Weighted cluster bounds for the Hubbard model on the chain at n = 1/3

Spin-½ electrons move on an infinite one-dimensional lattice. The bonds are j–(j+1). Each site has two bonds.

  H = −Σ_bonds t T_ij + Σ_sites U d_i,

with T_ij = Σ_σ (c†_iσ c_jσ + h.c.), n_i = n_i↑ + n_i↓ and d_i = n_i↑ n_i↓. Here t = 1 and U = 6. There are n = 1/3 electrons per site, and e is the ground-state energy per site. How well do clusters of 2 to 8 sites, and stars, bound e from below?

Bounds are rounded outwards (lower ones down, upper ones up), and levels are rounded down unless marked “about”. Unless stated otherwise, gaps and percentages come from the printed numbers.

Single bonds. Sharing each site's terms equally among its bonds writes H as a sum of two-site operators h.
  1 per cell: h = −T_12 + 3(d_1 + d_2). Its covalent and even ionic singlets form [[0, −2], [−2, 3]]. With N = 0 to 4 electrons the lowest levels are 0, −1, −1, 2 and 6.
A bond holds N = 2/3 on average, and the cheapest mixture has N = 0 and 1, with weights 1/3 and 2/3, so e ≥ 1/3 × (0) + 2/3 × (−1) ≥ −0.6667.

Stars. Give each site its own terms, with μ = −1, and half of each of its bonds. Its neighbours then enter through a single orbital 2, with hopping ½√(Σt²).
  Σt² = 2 × 1², so h = −√0.5 T_12 + 6 d_1 + n_1, with lowest levels 0, 0.5 − 0.5√3 ≥ −0.3661, −0.6513, 4.5 − 0.5√51 ≥ 0.9292 and 8 for N = 0 to 4.
So e ≥ −0.6513 − 1 × 1/3 ≥ −0.9847.

Upper bounds come from trial states. Uncorrelated sites, filled at random so as to minimize just the on-site terms, have energy 0. A Hartree–Fock state (local spins up to 0.17, a net spin of 0.17 per site) gives e ≤ −0.5513. Matrix-product states of bond dimension 16, 40 and 100 give e ≤ −0.5749, −0.5757 and −0.5759. A gap is the distance from a lower bound to −0.5759, relative to the energy 0.5759 gained over the uncorrelated sites.

Anderson's clusters. Averaging a ground state over the lattice's symmetries keeps its energy and gives equivalent terms equal means. So if a cluster operator h has the same total coefficient, for each type of term, as one cell of H − μ Σ n_i, then e − (1/3)μ = ⟨h⟩, which is at least the lowest level λ of h over all sectors of particle number and Sᶻ. Each bound has its own best μ, and a cluster's means refer to a mixture of the lowest states of h with the right density. The table gives the lower bound on e when each total is shared equally, and when the shares are optimized.
row | sites | bonds | largest sector | equal weights | optimized | gap | seconds
(a) | 0 1 2 | 2 | 9 | −0.7072 | −0.6667 | 16% | <0.1
(b) | 0 1 2 3 | 3 | 36 | −0.6478 | −0.6150 | 6.8% | <0.1
(c) | 0 1 2 3 4 | 4 | 100 | −0.6380 | −0.6057 | 5.2% | <0.1
(d) | 0 1 2 3 4 5 | 5 | 400 | −0.6407 | −0.6053 | 5.1% | 0.3
(e) | 0 1 2 3 4 5 6 | 6 | 1225 | −0.6182 | −0.5929 | 3.0% | 0.6
(f) | 0 1 2 3 4 5 6 7 | 7 | 4900 | −0.6122 | −0.5885 | 2.2% | 7
With equal weights (d) loses to some smaller cluster. Optimized, (c) with 5 sites beats every equal-weight row.

Number the sites as listed, from 1. Row (b) has bonds 12 23 34. Its optimized weights, at μ = −1.34, round to
  h = −0.58(T_12 + T_34)/2 − 0.42 T_23 + 1.69(d_1 + d_4)/2 + 4.31(d_2 + d_3)/2 + 0.34(n_1 + n_4)/2 + (n_2 + n_3)/2.
With 0, 1, 2, … electrons the lowest levels are about 0.00, −0.168, −0.168, 0.09, 0.65, 1.77, 2.98, 5.56, 8.68. The proved minimum gives e ≥ −0.1685 − 1.34 × 1/3 ≥ −0.6152. A separate certificate, not shown, has less rounded coefficients, and its own minimum over all particle numbers gives −0.6150.

Row (c) has bonds 12 23 34 45. Its optimized weights, at μ = −1.47, round to
  h = −0.33(T_12 + T_45)/2 − 0.67(T_23 + T_34)/2 + 0.86(d_1 + d_5)/2 + 3.06(d_2 + d_4)/2 + 2.08 d_3 + 0.25(n_1 + n_5)/2 + 0.73(n_2 + n_4)/2 + 0.49 n_3.
The levels are about 0.00, −0.117, −0.115, 0.004, 0.25, 0.76, 1.37, 2.20, 3.95, 6.12, 8.94. The proved minimum gives e ≥ −0.1172 − 1.47 × 1/3 = −0.6072. A separate certificate with less rounded coefficients gives −0.6057.

Row (d) has bonds 12 23 34 45 56. Its optimized weights, at μ = −1.23, round to
  h = −0.17(T_12 + T_56)/2 − 0.5(T_23 + T_45)/2 − 0.33 T_34 + 0.32(d_1 + d_6)/2 + 1.99(d_2 + d_5)/2 + 3.69(d_3 + d_4)/2 + 0.04(n_1 + n_6)/2 + 0.41(n_2 + n_5)/2 + 0.78(n_3 + n_4)/2.
The levels are about 0.00, −0.14, −0.195, −0.191, −0.14, 0.02, 0.22, 0.56, 1.12, 2.36, 3.66, 5.85, 8.46. The proved minimum gives e ≥ −0.1954 − 1.23 × 1/3 = −0.6054. A separate certificate with less rounded coefficients gives −0.6053.

Row (e) has bonds 12 23 34 45 56 67. In its certificate, at μ = −1.24, h is the sum over rows of the coefficient times the average of the operators.
operators | equal share | mean at equal shares (uncertified) | optimized coefficient, rounded
T_ij, total −1:
  T_12, T_67 | 1/3 | 0.53 | −0.17
  T_23, T_56 | 1/3 | 0.72 | −0.35
  T_34, T_45 | 1/3 | 0.68 | −0.48
d_i, total 6:
  d_1, d_7 | 2/7 | 0.0003 | 0.4
  d_2, d_6 | 2/7 | 0.004 | 1.47
  d_3, d_5 | 2/7 | 0.01 | 2.59
  d_4 | 1/7 | 0.01 | 1.54
n_i, total 1.24:
  n_1, n_7 | 2/7 | 0.19 | 0.08
  n_2, n_6 | 2/7 | 0.39 | 0.32
  n_3, n_5 | 2/7 | 0.39 | 0.53
  n_4 | 1/7 | 0.38 | 0.31
The levels are about 0.00, −0.13, −0.180, −0.179, −0.138, −0.02, 0.18, 0.47, 0.79, 1.30, 2.20, 3.20, 4.65, 6.40, 8.48. The proved minimum gives e ≥ −0.1798 − 1.24 × 1/3 ≥ −0.5932. A separate certificate with less rounded coefficients gives −0.5929. Equal weights let ⟨n_3⟩ exceed ⟨n_1⟩ by 0.20, and the optimum brings both to about 0.33.

Reweighting (e) gains 0.0253, or 60% of its gap at equal weights. By the unrounded bounds of separate runs, reweighting only n_i gives 70% of that gain, only T_ij gives 25% and only d_i gives 23%. Reweighting all but n_i gives 40%, all but T_ij gives 79% and all but d_i gives 83%.

The gap 0.0170 of (e) splits among the terms of H by the difference of their uncertified means:
term | coefficient per site | mean in the bound | in the best trial state | part of the gap
T_ij | −1 | 0.61296 | 0.59510 | 0.0179
d_i | 6 | 0.00335 | 0.00320 | −0.0009

Result: −0.5885 ≤ e ≤ −0.5759, a gap of 2.2%. The lower bound comes from row (f), by a separate certificate that is not shown. The best mean-field energy found, −0.5513, is too high by 0.0246 to 0.0372.